Closed-walk bounds for the Kitaev model on a partly bond-decorated square-octagon lattice, K = (1, 3)

Spins 1/2, with their three Pauli matrices Γ, sit on the infinite square-octagon lattice with an extra site on each bond of one kind. Its 2D cell has six sites (A1 to A4, B1, B2), and B2(−1,0) is B2 shifted by (−1,0) cells. Each cell's eight bonds form two symmetry classes:
class 1, K₁ = 1: A1–A2, A1–A3, A2–A4, A3–A4 (original bonds, making squares)
class 2, K₂ = 3: A1–B1, A2–B2, A3–B2(−1,0), A4–B1(0,1) (making three-site paths)
A site uses a different Γ for each of its bonds in H = Σ K ΓᵢΓⱼ. Bound the ground-state energy per site, e, without assuming a flux sector.

Bounds are rounded outwards (lower ones down, upper ones up), and any percentage after “over” down. Gaps come from the printed bounds.

Kitaev's mapping turns H into free Majorana fermions with conserved bond signs uᵢⱼ = −uⱼᵢ = ±1. For the best signs, e = −⟨|ε|⟩/2, averaged over the eigenvalues ε of Mᵢⱼ = iKuᵢⱼ. Row sums show |ε| ≤ 6. The moments μₙ = ⟨εⁿ⟩ count closed walks, and odd loops cancel against their reverses. Let w₁ be the mean product of iu around these loops, from −1 (π flux) to 1:
w₁: A1–A2–A4–A3, one square a cell
With ΣK² = 11 at A1 and 18 at B1,
  μ₂ = 40/3
  μ₄ = 268 + (4/3)w₁
  μ₆ = 17212/3 + 80w₁
  μ₈ = 127584 + (10912/3)w₁

Cauchy–Schwarz gives e ≥ −√μ₂/2 ≥ −1.8258. An even polynomial that touches t = |ε| from above at 3/2 and 9/2 uses more:
  124659 + 76140t² − 3312t⁴ + 64t⁶ − 186624t = (2t − 3)²(2t − 9)²(171 + 48t + 4t²) ≥ 0.
Averaging gives 186624⟨|ε|⟩ ≤ 1858297/3 + 704w₁, which is at most 1860409/3, at w₁ = 1. So e ≥ −1860409/1119744 > −1.6615.

For a trial sector, take u = 1 along each bond as listed, but −1 on A2–A4, repeated in every cell. Then w₁ = −1, and this sector has μ₄ = 800/3 and μ₆ = 16972/3. Hölder's inequality gives e ≤ −√(μ₂³/μ₄)/2 ≤ −1.4907, and polynomials under |ε| of degree 8, 12, 16, 20 and 60 give −1.5413, −1.5919, −1.6072, −1.6090 and −1.6163. An uncertified band sum is −1.6167.

Any even polynomial above |ε| on [0, 6] bounds e from below once every loop is given its worst flux. A linear program picks one of each degree, and Sturm's theorem checks it. The last two columns describe the uncertified optimum, and like the gap they use the loop relations.
degree | loop types | e ≥ | with loop relations | relative gap to −1.6163 | touches at t | w₁
2 | 0 | −1.8258 | −1.8258 | 13% | 3.7 | –
4 | 1 | −1.7502 | −1.7502 | 8.3% | 3.1, 6.0 | −1
6 | 1 | −1.6579 | −1.6579 | 2.6% | 1.6, 4.7 | 1
8 | 1 | −1.6417 | −1.6417 | 1.6% | 1.3, 4.5, 6.0 | −1
10 | 1 | −1.6227 | −1.6227 | 0.40% | 0.9, 3.9, 4.9 | −1
12 | 3 | −1.6222 | −1.6221 | 0.36% | 0.9, 3.9, 4.8, 6.0 | −1
14 | 4 | −1.6212 | −1.6212 | 0.30% | 0.9, 3.4, 4.1, 4.9 | −1
16 | 6 | −1.6210 | −1.6209 | 0.28% | 0.9, 3.0, 4.0, 4.9, 6.0 | −1
18 | 8 | −1.6198 | −1.6193 | 0.19% | 0.8, 1.6, 3.9, 4.6, 4.9 | −0.99
20 | 15 | −1.6191 | −1.6188 | 0.15% | 0.8, 1.4, 3.9, 4.5, 4.9, 6.0 | −1
The 158 loop relations at degree 20 are the linear inequalities that follow when two loops' signs fix that of a third.

The best lower bound is the table's entry for degree 20 with loop relations, from a separate polynomial that isn't printed. So −1.6188 ≤ e ≤ −1.6163. At degree 20 with the loop relations, w₁ ≥ −0.55 would force e ≥ −1.6161, so over 77% of those squares have π flux.